Which occupied and virtual blocks of T1 and T2 matter: five empty orbitals and two lone pairs of Be₂ at 3.15 Å

Be₂, with its nuclei 3.15 Å apart along z. We keep 4 electrons in 7 localized RHF/cc-pVTZ orbitals, and freeze the other 4. Filled in the mean field: 1 = s(Be1), 2 = s(Be2). Empty: 3 = px(Be1), 4 = py(Be1), 5 = px(Be2), 6 = py(Be2), 7 = pz(Be2).

H = Σ h_pq E_pq + ½ Σ (pq|rs)(E_pq E_rs − δ_qr E_ps), where E_pq = a_p†a_q + b_p†b_q, and a and b annihilate up and down electrons. Our bounds are for this finite model, defined by these rounded integrals, with h_pq = h_qp, (pq|rs) = (qp|rs) = (rs|pq) and all others zero. All energies are in millihartree.
h11 = −984, h22 = −984, h33 = −829, h44 = −829, h55 = −829, h66 = −829, h77 = −835, h12 = −52, h17 = 12, h27 = 72, h35 = −18, h46 = −18
(11|11) = 341, (11|22) = 169, (11|33) = 340, (11|44) = 340, (11|55) = 160, (11|66) = 160, (11|77) = 180, (22|22) = 341, (22|33) = 160, (22|44) = 160, (22|55) = 340, (22|66) = 340, (22|77) = 344, (33|33) = 366, (33|44) = 327, (33|55) = 153, (33|66) = 152, (33|77) = 170, (44|44) = 366, (44|55) = 152, (44|66) = 153, (44|77) = 170, (55|55) = 366, (55|66) = 327, (55|77) = 331, (66|66) = 366, (66|77) = 331, (77|77) = 373
(12|12) = 6, (13|13) = 73, (14|14) = 73, (15|15) = 1, (16|16) = 1, (17|17) = 13, (23|23) = 1, (24|24) = 1, (25|25) = 73, (26|26) = 73, (27|27) = 71, (34|34) = 19, (35|35) = 1, (37|37) = 4, (46|46) = 1, (47|47) = 4, (56|56) = 19, (57|57) = 20, (67|67) = 20
(11|12) = 6, (11|17) = 33, (11|27) = −33, (11|35) = −2, (11|46) = −2, (22|12) = 6, (22|17) = −29, (22|27) = −7, (22|35) = −2, (22|46) = −2, (33|12) = 5, (33|17) = 36, (33|27) = −31, (33|35) = −3, (33|46) = −2, (44|12) = 5, (44|17) = 36, (44|27) = −31, (44|35) = −2, (44|46) = −3, (55|12) = 5, (55|17) = −28, (55|27) = −7, (55|35) = −3, (55|46) = −2, (66|12) = 5, (66|17) = −28, (66|27) = −7, (66|35) = −2, (66|46) = −3, (77|12) = 8, (77|17) = −32, (77|27) = −6, (77|35) = −2, (77|46) = −2
(12|17) = −2, (12|27) = −14, (12|35) = 1, (12|46) = 1, (13|23) = −1, (13|25) = 10, (13|37) = 15, (13|57) = −4, (14|24) = −1, (14|26) = 10, (14|47) = 15, (14|67) = −4, (15|23) = 1, (15|25) = −1, (15|57) = −3, (16|24) = 1, (16|26) = −1, (16|67) = −3, (17|27) = −1, (17|35) = −1, (17|46) = −1, (23|57) = −1, (24|67) = −1, (25|37) = −1, (25|57) = −3, (26|47) = −1, (26|67) = −3, (27|35) = −3, (27|46) = −3, (34|56) = 1

We want the energy E of the lowest singlet to within 0.15, using only some blocks of the three-index conditions. A block takes each factor from one class of the mean field's orbitals: occupied (o), {1,2}; virtual (v), {3,4,5,6,7}. The variational 2-RDM (two-electron reduced density matrix) lower bound, or bootstrap, is a semidefinite program. Its unknowns are the one- and two-body moments (expectation values), and it minimizes ⟨H⟩ under conditions that the true state meets. The moments that it finds, the minimizer, need not be those of any state. They can be taken real, and averaged over spin rotations and the changes of orbitals' signs that leave H unchanged. We start with the sum rules ⟨N⟩ = 4, ⟨E_pq N⟩ = 4⟨E_pq⟩ and ⟨S²⟩ = 0, and with ⟨O†O⟩ ≥ 0 for every O that removes two electrons (the P condition), adds two (Q) or moves one (G). At each step we try further conditions, shortlist them, and from that list keep the cheapest that meets the target, or else the cheapest that gains at least two thirds as much as the best. A new block can be a matrix of its own, or share one with other blocks, which adds the entries between them. If it joins the last matrix that we kept, we count only the rise in cost.

For orbital 1, say, α1 = a1†a1, β1 = b1†b1, α1′ = 1 − α1, n1 = E11, m1 = 2 − n1, and d1 projects on double occupation. A configuration lists the number of electrons in each orbital. The upper bound comes from a trial state, here the lowest singlet eigenvector, at −2661.170. Its main configurations, with their weights rounded down, are 2200000 83.1%, 0220000 3.6%, 0202000 3.6%, 2000200 3.0%, 2000020 3.0%, 2000002 2.1%. Numbers are computed in floating point unless they are called proved. Proved bounds are rounded outwards. Unproved energies and gains can be off by 1 in their last digit, as we round them so that they add up. Working uses the printed numbers, an expectation value given without working uses the unrounded moments, and a 0 may be a small number rounded.

Step 1. P, Q and G give −2662.715, which leaves a gap of 1.545. We show a few of the moments, rounded, in units of 10⁻⁴. We mostly pick ones that differ a lot from the trial state's, or that a test below depends on.
moment | meaning | trial state | minimizer
d7 | pz(Be2) doubly occupied | 239 | 271
m1m2 | holes in s(Be1) times holes in s(Be2) | 324 | 1195
m1n4 | holes in s(Be1) times electrons in py(Be1) | 1619 | 1631
m1n7 | holes in s(Be1) times electrons in pz(Be2) | 94 | 941
E71 | an electron from s(Be1) to pz(Be2) | 373 | 167
E71m1 | an electron from s(Be1) to pz(Be2), times holes in s(Be1) | −14 | 54
E21E71 | electrons from s(Be1) to s(Be2) and from s(Be1) to pz(Be2) | 8 | 243
Against the trial state, the minimizer changes the terms of H that move no electrons by +2.47. Among the others, it saves most on moving an electron from s(Be1) to pz(Be2) (−2.12), then a pair from s(Be1) to pz(Be2) (−0.76), then a pair from s(Be2) to pz(Be2) (−0.71).
With K = n3 + n4 + n5 + n6 + n7 electrons excited, ⟨K(K − 1)⟩/⟨K⟩ would be 1 for double excitations alone. It is 1.17 in the trial state and 1.63 in the minimizer, whose excitations come in larger bunches.

To find the numbered tests, we scan thousands of simple three-index inequalities at the minimizer, and pick a few that it breaks, favouring short ones with a large estimated gain.

Erdahl's T1 condition is ⟨O†O + OO†⟩ ≥ 0 for any sum O of products of three annihilators. The three-body terms cancel.
(1) This tests the amplitude for moving a pair from s(Be1) to px(Be1) with the T1 operators u = a1b1a4, v = a3b3a4 and w = a2a4b7, writing (u,v) for ⟨u†v + vu†⟩.
(u,u) = ⟨α1β1α4 + α1′β1′α4′⟩ = ⟨α4 + α1′β1′ − α1′α4 − β1′α4⟩ = 414 + 810 − 410 − 406 = 408
(v,v) = ⟨α3β3α4 + α3′β3′α4′⟩ = ⟨1 − α3 − β3 − α4 + α3β3 + α3α4 + β3α4⟩ = 10000 − 414 − 414 − 414 + 406 + 4 + 2 = 9170
(w,w) = ⟨α2α4β7 + α2′α4′β7′⟩ = ⟨α2′ − α2′α4 − α2′β7 + α4β7⟩ = 966 − 149 − 267 + 112 = 662
(u,v) = ⟨a3†b3†b1a1⟩ = −1918
(u,w) = ⟨−a2†b7†b1a1⟩ = −121
(v,w) = ⟨−a3†b3†b7a2⟩ = 25
For O = 19u + 4v + 3w, (O,O) = 361(408) + 16(9170) + 9(662) + 152(−1918) + 114(−121) + 24(25) = −4764, which is impossible. The trial state gives 7606.

T2 is like T1, but for products of a creator followed by two annihilators.
(2) This tests the amplitude for moving an electron from s(Be1) to pz(Be2) with the T2 operators u = b7†a1a7, v = b1†a1a7 and w = b3†a3a7.
(u,u) = ⟨α1α7β7′ + α1′α7′β7⟩ = ⟨α7 − α1′α7 + α1′β7 − α7β7⟩ = 275 − 235 + 235 − 271 = 4
(v,v) = ⟨α1β1′α7 + α1′β1α7′⟩ = ⟨α1′ − α1′β1′ − α1′α7 + β1′α7⟩ = 839 − 810 − 235 + 235 = 29
(w,w) = ⟨α3β3′α7 + α3′β3α7′⟩ = ⟨β3 − α3β3 + α3α7 − β3α7⟩ = 414 − 406 + 112 − 112 = 8
(u,v) = ⟨b7†b1α1′ − b7†b1α7⟩ = 27 − (−8) = 35
(u,w) = ⟨−a3†b7†b3a1⟩ = 16
(v,w) = ⟨−a1†b3†b1a3⟩ = −4
For O = 2u − v − w, (O,O) = 4(4) + 29 + 8 − 4(35) − 4(16) + 2(−4) = −159, which is impossible. The trial state gives 15.5.

A condition's cost is its number of Lagrange multipliers: one for an equation or inequality, and r(r + 1)/2 for each spin block with r rows, which makes 3724 for P, Q and G. Its least eigenvalue is that of its matrix at the current minimizer, in the moments' units, with a row for each distinct product of operators. Its gain is the rise in the bound when we add it and solve again.
condition | cost | least eigenvalue | gain
T1 on ooo | 3 | 8760 | 0.000
T1 on oov | 225 | 61 | 0.000
T1 on ovv | 1485 | 14 | 0.000
T1 on vvv | 875 | 8818 | 0.000
T2 on o†oo | 39 | 18 | 0.000
T2 on o†ov | 1030 | 8.1 | 0.000
T2 on o†vv | 1485 | 8485 | 0.000
T2 on v†oo | 225 | 8513 | 0.000
T2 on v†ov | 6325 | −75 | 0.187
T2 on v†vv | 9150 | −40 | 0.226
We keep T2 on v†ov, and the gap falls to 1.358.

Step 2.
moment | meaning | trial state | minimizer
d7 | pz(Be2) doubly occupied | 239 | 265
m1m2 | holes in s(Be1) times holes in s(Be2) | 324 | 1408
m1n7 | holes in s(Be1) times electrons in pz(Be2) | 94 | 638
E71 | an electron from s(Be1) to pz(Be2) | 373 | 198
E21E71 | electrons from s(Be1) to s(Be2) and from s(Be1) to pz(Be2) | 8 | 247
⟨K(K − 1)⟩/⟨K⟩ is 1.75, against 1.17 in the trial state.

(3) This tests the amplitude for moving two electrons from s(Be1) to s(Be2) and pz(Be2) with the T2 operators u = b7†a1a7, v = b2†a2a7 and w = b1†a2a7.
(u,u) = ⟨α1α7β7′ + α1′α7′β7⟩ = ⟨α7 − α1′α7 + α1′β7 − α7β7⟩ = 269 − 159 + 159 − 265 = 4
(v,v) = ⟨α2β2′α7 + α2′β2α7′⟩ = ⟨α2′ − α2′β2′ − α2′α7 + β2′α7⟩ = 961 − 935 − 263 + 260 = 23
(w,w) = ⟨β1′α2α7 + β1α2′α7′⟩ = ⟨α2′ − β1′α2′ + β1′α7 − α2′α7⟩ = 961 − 359 + 159 − 263 = 498
(u,v) = ⟨−a2†b7†b2a1⟩ = −35
(u,w) = ⟨−a2†b7†b1a1⟩ = −123
(v,w) = ⟨b2†b1α2′ − b2†b1α7⟩ = 79 − 21 = 58
For O = 8u + 3v + w, (O,O) = 64(4) + 9(23) + 498 + 48(−35) + 16(−123) + 6(58) = −2339, which is impossible. The trial state gives 982.

(4) This tests the amplitude for moving a pair from s(Be1) to py(Be1) with the T1 operators u = a1b1a3, v = a2a3b7 and w = a3a4b4.
(u,u) = ⟨α1β1α3 + α1′β1′α3′⟩ = ⟨α3 + α1′β1′ − α1′α3 − β1′α3⟩ = 416 + 818 − 412 − 409 = 413
(v,v) = ⟨α2α3β7 + α2′α3′β7′⟩ = ⟨α2′ − α2′α3 − α2′β7 + α3β7⟩ = 961 − 175 − 260 + 75 = 601
(w,w) = ⟨α3α4β4 + α3′α4′β4′⟩ = ⟨1 − α3 − α4 − β4 + α3α4 + α3β4 + α4β4⟩ = 10000 − 416 − 416 − 416 + 2 + 1 + 409 = 9164
(u,v) = ⟨−a2†b7†b1a1⟩ = −123
(u,w) = ⟨a4†b4†b1a1⟩ = −1924
(v,w) = ⟨−a4†b4†b7a2⟩ = 26
For O = 5u + v + w, (O,O) = 25(413) + 601 + 9164 + 10(−123) + 10(−1924) + 2(26) = −328, which is impossible. The trial state gives 781.

From here on we list a block on its own only if its least eigenvalue is negative, and among the six lowest for single blocks. We try only a few shared matrices: up to five that add a block to the last matrix that we kept and, from step 3, up to two that pair new blocks of the other type, T1 or T2. Where there are more to choose from, we compare their least eigenvalues, and favour low ones. We solve with 14 conditions, and list 6.
condition | cost | least eigenvalue | gain
T2 on v†vv | 9150 | −18 | 0.091
T2 on v†ov and o†oo in one matrix | 939 | 0 | 0.000
T2 on v†ov and o†ov in one matrix | 6030 | −39 | 0.501
T2 on v†ov and o†vv in one matrix | 7485 | −56 | 0.209
T2 on v†ov and v†oo in one matrix | 2475 | −1.8 | 0.009
T2 on v†ov and v†vv in one matrix | 24150 | −29 | 0.481
We keep T2 on v†ov and o†ov in one matrix, and the gap falls to 0.857.

Step 3.
moment | meaning | trial state | minimizer
d7 | pz(Be2) doubly occupied | 239 | 249
m1m2 | holes in s(Be1) times holes in s(Be2) | 324 | 1154
m1n7 | holes in s(Be1) times electrons in pz(Be2) | 94 | 461
E71 | an electron from s(Be1) to pz(Be2) | 373 | 263
E71n3 | an electron from s(Be1) to pz(Be2), times electrons in px(Be1) | −12 | −37
⟨K(K − 1)⟩/⟨K⟩ is 1.61, against 1.17 in the trial state.

(5) This tests the amplitude for moving an electron from s(Be1) to pz(Be2) with the T2 operators u = b7†a1a7, v = b3†a3a7 and w = b4†a4a7.
(u,u) = ⟨α1α7β7′ + α1′α7′β7⟩ = ⟨α7 − α1′α7 + α1′β7 − α7β7⟩ = 256 − 117 + 113 − 249 = 3
(v,v) = ⟨α3β3′α7 + α3′β3α7′⟩ = ⟨β3 − α3β3 + α3α7 − β3α7⟩ = 416 − 408 + 53 − 53 = 8
(w,w) = ⟨α4β4′α7 + α4′β4α7′⟩ = ⟨β4 − α4β4 + α4α7 − β4α7⟩ = 416 − 408 + 53 − 53 = 8
(u,v) = ⟨−a3†b7†b3a1⟩ = 6
(u,w) = ⟨−a4†b7†b4a1⟩ = 6
(v,w) = ⟨−a3†b4†b3a4⟩ = 1
For O = 2u − v − w, (O,O) = 4(3) + 8 + 8 − 4(6) − 4(6) + 2(1) = −18, which is impossible. The trial state gives 14.1.

We solve with 14 conditions, and list 7.
condition | cost | least eigenvalue | gain
T2 on v†vv | 9150 | −15 | 0.037
T2 on v†ov, o†ov and o†oo in one matrix | 1299 | −3.6 | 0.007
T2 on v†ov, o†ov and o†vv in one matrix | 9885 | −36 | 0.199
T2 on v†ov, o†ov and v†oo in one matrix | 3375 | −1.6 | 0.014
T2 on v†ov, o†ov and v†vv in one matrix | 30150 | −19 | 0.272
T1 on oov and vvv in one matrix | 1950 | −34 | 0.100
T1 on ovv and vvv in one matrix | 4560 | 8.9 | 0.000
We keep T2 on v†ov, o†ov and o†vv in one matrix, and the gap falls to 0.658.

Step 4.
moment | meaning | trial state | minimizer
m1m2 | holes in s(Be1) times holes in s(Be2) | 324 | 845
m2n3 | holes in s(Be2) times electrons in px(Be1) | 168 | 422
m2n4 | holes in s(Be2) times electrons in py(Be1) | 168 | 422
E71 | an electron from s(Be1) to pz(Be2) | 373 | 313
E71² | a pair from s(Be1) to pz(Be2) | −155 | −470
Against the trial state, the minimizer changes the terms of H that move no electrons by +1.21. Among the others, it saves most on moving an electron from s(Be1) to pz(Be2) (−0.42), then a pair from s(Be1) to pz(Be2) (−0.41), then an electron from s(Be1) to s(Be2) (−0.28).
⟨K(K − 1)⟩/⟨K⟩ is 1.45, against 1.17 in the trial state.

We solve with 12 conditions, and list 5.
condition | cost | least eigenvalue | gain
T2 on v†ov, o†ov, o†vv and o†oo in one matrix | 1739 | −63 | 0.380
T2 on v†ov, o†ov, o†vv and v†oo in one matrix | 4475 | −4.1 | 0.051
T2 on v†ov, o†ov, o†vv and v†vv in one matrix | 37400 | −11 | 0.189
T1 on oov and vvv in one matrix | 1950 | −21 | 0.075
T1 on ovv and vvv in one matrix | 4560 | 5.5 | 0.000
We keep T2 on v†ov, o†ov, o†vv and o†oo in one matrix, and the gap falls to 0.278.

Step 5.
moment | meaning | trial state | minimizer
m1m2 | holes in s(Be1) times holes in s(Be2) | 324 | 354
m1n7 | holes in s(Be1) times electrons in pz(Be2) | 94 | 123
n3n7 | electrons in px(Be1) times electrons in pz(Be2) | 41 | 56
E71 | an electron from s(Be1) to pz(Be2) | 373 | 365
E71² | a pair from s(Be1) to pz(Be2) | −155 | −271

We solve with 10 conditions, and list 5.
condition | cost | least eigenvalue | gain
T2 on v†vv | 9150 | −1.7 | 0.003
T2 on v†ov, o†ov, o†vv, o†oo and v†oo in one matrix | 4645 | −3.1 | 0.061
T2 on v†ov, o†ov, o†vv, o†oo and v†vv in one matrix | 38500 | −6.2 | 0.204
T1 on ovv and vvv in one matrix | 4560 | 1.6 | 0.000
T1 on oov and vvv in one matrix | 1950 | 1.8 | 0.000
The last addition has cut the gain of T1 on oov and vvv in one matrix from 0.075 to 0.000. We keep T2 on v†ov, o†ov, o†vv, o†oo and v†vv in one matrix, and the gap falls to 0.074.

T2′ extends T2 by letting each of its two squares add its own single annihilators, on any of the same orbitals, to O.
These five additions cost 62479, and meet the target. For comparison, P, Q and G would leave 1.218 with all of T1 at a cost of 6958, or 0.030 with all of T2′ at a cost of 74781.

For the conditions that we kept, the Lagrange multipliers write H as a constant plus terms with nonnegative expectation values (a sum-of-squares certificate, too long to print). Rounding them and the trial state, checking in exact arithmetic and rounding the result outwards proves −2661.244 ≤ E ≤ −2661.169.
Evaluating the certificate in the trial state shows where the remaining gap is, rounded so as to add up: 0.009 in P, 0.011 in G and 0.054 in T2 on v†ov, o†ov, o†vv, o†oo and v†vv in one matrix. The other condition has under 0.001.